A Delsarte–Yudin test of a set of 4 × 4 product states as a ground state of 1/(r² + 2) on ℂP³

N = 16 pure states of a system with 4 levels act as classical particles. Unit vectors x and y have the distance r = √(1 − |⟨x,y⟩|²). The energy E sums 1/(r² + 2) over all 120 pairs, and E₀ is its minimum. The candidate is the products of one each of a qubit's 4 tetrahedral states and a qubit's 4 tetrahedral states.

Bounds are rounded outwards (lower ones down, upper ones up). Unlike other decimals, differences from a bound (also as percentages) use its printed value.

Squared overlaps multiply. Within the factors they are 1 (×1), 1/3 (×3); 1 (×1), 1/3 (×3).

With t = |⟨x,y⟩|², a pair has f(t) = 1/(3 − t). The zonal polynomials of ℂP³ are P₁ = (4t − 1)/3, P₂ = (15t² − 10t + 1)/6, P₃ = (56t³ − 63t² + 18t − 1)/10, … Decimals are calculated from unrounded values, and then rounded.
t | partners n | f | P₁ | P₂ | P₃
1/9 | 9 | 9/26 | −5/27 | 1/81 | 109/3645
1/3 | 6 | 3/8 | 1/9 | −1/9 | 1/135
So E/N = ½ Σ n f = 279/104. The candidate's structure factors S_k = 1 + Σ n P_k are S₁ = 0, S₂ = 4/9, S₃ = 532/405, so it's a 1-design. Any configuration's S_k are sums of squares, and for h = Σ c_k P_k,
2E/N = 16c₀ − h(1) + Σ n (f − h) + Σ_(k≥1) c_k S_k.
A bound needs h ≤ f and c₁, c₂, … ≥ 0.

Interpolating f at its own 1/9, 1/9, 1/3, 1/3 gives Newton coefficients 9/26, 81/676, 243/5408, 729/43264, and h = 158151/432640 + (64611/605696) P₁ + (18873/865280) P₂ + (3645/1211392) P₃. It proves E₀/N ≥ 2.67586, and misses the candidate by (c₂S₂ + c₃S₃)/2 ≈ 0.0068.

With S₁ = 0 the 15 partners have the mean t = 1/5, so Jensen's inequality suggests a tangent there. At t = 1/5, f = 5/14 and f′ = 25/196, so the tangent is h = 285/784 + (75/784) P₁. The slack f − h = (25/196)(t − 1/5)²/(3 − t) is nonnegative on [0, 1). Hence E₀/N ≥ (16c₀ − h(1))/2 = (16 × 285/784 − 45/98)/2, and
2.67857 ≤ E₀/N ≤ 2.68270.

These bounds differ by 0.00413, which is 7.0% of the 0.0592 saved over random positions. Of the slack, 38.1% comes from t = 1/9 and 61.9% from t = 1/3. The candidate is not a ground state: numerical descent reaches a verified E/N ≤ 2.67858, which is below the candidate's E/N by 0.00411, or over 99% of the gap. So 2.67857 ≤ E₀/N ≤ 2.67858.